Uncertainty principles compared for a quartic-plus-sextic potential in three dimensions

(a) A particle in three dimensions has H = −∇² + V with V = r⁶/2 + 4r⁴ (ħ²/2m = 1). E₀ is its lowest energy with angular momentum ℓ = 1. Find which inequalities for the kinetic energy T bound E₀, and how well.
(b) As in (a), with ℓ = 3.

Bounds are rounded outwards (lower ones down, upper ones up). Gaps and percentages come from the rounded numbers as printed.

(a) Writing ψ = rYf(r), with Y a spherical harmonic, makes f a radial function in 5 dimensions, with ∇²f = f″ + 4f′/r and weight r⁴.

The radial field r^q has divergence (q + 4)r^(q − 1), so Cauchy–Schwarz gives 4T⟨r^(2q)⟩ ≥ (q + 4)²⟨r^(q − 1)⟩². The power means ⟨r^k⟩^(1/k) grow with k.

Hardy, q = −1. T ≥ (9/4)⟨1/r²⟩, so H ≥ U = r⁶/2 + 4r⁴ + 9/(4r²), and
  r²(U − 21/4) = r⁸/2 + 4r⁶ − 21r²/4 + 9/4 = (r² − 2/3)²(r⁴/2 + 14r²/3 + 2) + 4(r² − 7/12)² + r²/108 ≥ 0
gives E₀ ≥ 21/4 = 5.25.

Coulomb, q = 0. With s = 1/⟨1/r⟩, T ≥ 4/s², while ⟨r⁶⟩ ≥ s⁶ and ⟨r⁴⟩ ≥ s⁴. So ⟨H⟩ ≥ F = s⁶/2 + 4s⁴ + 4/s², and
  s²(F − 31/4) = s⁸/2 + 4s⁶ − 31s²/4 + 4 = (s² − 3/4)²(s⁴/2 + 19s²/4 + 3623/544) + (25/136)(s² − 47/40)² ≥ 0
gives E₀ ≥ 31/4 = 7.75.

Heisenberg, q = 1. With s = √⟨r²⟩, T ≥ 25/(4s²), while ⟨r⁶⟩ ≥ s⁶ and ⟨r⁴⟩ ≥ s⁴. So ⟨H⟩ ≥ F = s⁶/2 + 4s⁴ + 25/(4s²), and
  s²(F − 21/2) = s⁸/2 + 4s⁶ − 21s²/2 + 25/4 = (s² − 7/8)²(s⁴/2 + 39s²/8 + 1043/128) + 7s²/256 + 93/8192 ≥ 0
gives E₀ ≥ 21/2 = 10.5.

Upper bound. The mean energy of any trial state is at least E₀. The state f = e^(−ar²/2) has ⟨rⁿ⁺²⟩/⟨rⁿ⟩ = (n + 5)/(2a), and kinetic energy 5a/2. So ⟨H⟩ = 5a/2 + 315/(16a³) + 35/a², which has a minimum near a = 3.28, and a = 7/2 gives E₀ ≤ 35/4 + 45/98 + 20/7 = 2365/196 < 12.067.

A more flexible state does better. Take f = (1 + 3r²/2)φ with φ = e^(−9r²/4), so that f′/φ = −27r³/4 − 3r/2. Averaging over the normalized φ², ⟨rⁿ⁺²⟩/⟨rⁿ⟩ = (n + 5)/9, so ⟨r²⟩ = 5/9, ⟨r⁴⟩ = 35/81, ⟨r⁶⟩ = 35/81, ⟨r⁸⟩ = 385/729 and ⟨r¹⁰⟩ = 5005/6561. Then
  norm = ⟨9r⁴/4 + 3r² + 1⟩ = 35/36 + 5/3 + 1 = 131/36
  kinetic = ⟨729r⁶/16 + 81r⁴/4 + 9r²/4⟩ = 315/16 + 35/4 + 5/4 = 475/16
  potential = ⟨9r¹⁰/8 + 21r⁸/2 + 25r⁶/2 + 4r⁴⟩ = 5005/5832 + 2695/486 + 875/162 + 140/81 = 78925/5832
and E₀ ≤ (475/16 + 78925/5832)/(131/36) < 11.878.

So 10.500 ≤ E₀ ≤ 11.878, a gap of 12% of the height above the bottom of the well. Numerically (uncertified) E₀ ≈ 11.8613. On the same scale the lower bounds 5.250, 7.750 and 10.500 miss it by 56%, 35% and 11%, and the upper bounds 12.067 and 11.878 by 1.7% and 0.14%.

(b) Writing ψ = r³Yf(r), with Y a spherical harmonic, makes f a radial function in 9 dimensions, with ∇²f = f″ + 8f′/r and weight r⁸.

The radial field r^q has divergence (q + 8)r^(q − 1), so Cauchy–Schwarz gives 4T⟨r^(2q)⟩ ≥ (q + 8)²⟨r^(q − 1)⟩².

Hardy, q = −1. T ≥ (49/4)⟨1/r²⟩, so H ≥ U = r⁶/2 + 4r⁴ + 49/(4r²), and
  r²(U − 33/2) = r⁸/2 + 4r⁶ − 33r²/2 + 49/4 = (r² − 1)²(r⁴/2 + 5r² + 13/4) + (25/4)(r² − 6/5)² ≥ 0
gives E₀ ≥ 33/2 = 16.5.

Coulomb, q = 0. With s = 1/⟨1/r⟩, T ≥ 16/s², while ⟨r⁶⟩ ≥ s⁶ and ⟨r⁴⟩ ≥ s⁴. So ⟨H⟩ ≥ F = s⁶/2 + 4s⁴ + 16/s², and
  s²(F − 159/8) = s⁸/2 + 4s⁶ − 159s²/8 + 16 = (s² − 5/4)²(s⁴/2 + 21s²/4 + 6631/3104) + (7921/776)(s² − 793/712)² ≥ 0
gives E₀ ≥ 159/8 = 19.875.

Heisenberg, q = 1. With s = √⟨r²⟩, T ≥ 81/(4s²), while ⟨r⁶⟩ ≥ s⁶ and ⟨r⁴⟩ ≥ s⁴. So ⟨H⟩ ≥ F = s⁶/2 + 4s⁴ + 81/(4s²), and
  s²(F − 117/5) = s⁸/2 + 4s⁶ − 117s²/5 + 81/4 = (s² − 5/4)²(s⁴/2 + 21s²/4 + 6543/800) + (833/200)(s² − 75/56)² ≥ 0
gives E₀ ≥ 117/5 = 23.4.

Upper bound. The state f = e^(−ar²/2) has ⟨rⁿ⁺²⟩/⟨rⁿ⟩ = (n + 9)/(2a), and kinetic energy 9a/2. So ⟨H⟩ = 9a/2 + 1287/(16a³) + 99/a², which has a minimum near a = 3.87, and a = 4 gives E₀ ≤ 18 + 1287/1024 + 99/16 = 26055/1024 < 25.445.

A more flexible state does better. Take f = (1 + 2r²)φ with φ = e^(−5r²/2), so that f′/φ = −10r³ − r. Averaging over the normalized φ², ⟨rⁿ⁺²⟩/⟨rⁿ⟩ = (n + 9)/10, so ⟨r²⟩ = 9/10, ⟨r⁴⟩ = 99/100, ⟨r⁶⟩ = 1287/1000, ⟨r⁸⟩ = 3861/2000 and ⟨r¹⁰⟩ = 65637/20000. Then
  norm = ⟨4r⁴ + 4r² + 1⟩ = 99/25 + 18/5 + 1 = 214/25
  kinetic = ⟨100r⁶ + 20r⁴ + r²⟩ = 1287/10 + 99/5 + 9/10 = 747/5
  potential = ⟨2r¹⁰ + 18r⁸ + 33r⁶/2 + 4r⁴⟩ = 65637/10000 + 34749/1000 + 42471/2000 + 99/25 = 332541/5000
and E₀ ≤ (747/5 + 332541/5000)/(214/25) < 25.223.

So 23.400 ≤ E₀ ≤ 25.223, a gap of 7.2% of the height above the bottom of the well. Numerically (uncertified) E₀ ≈ 25.1933. On the same scale the lower bounds 16.500, 19.875 and 23.400 miss it by 35%, 21% and 7.1%, and the upper bounds 25.445 and 25.223 by 1.0% and 0.12%.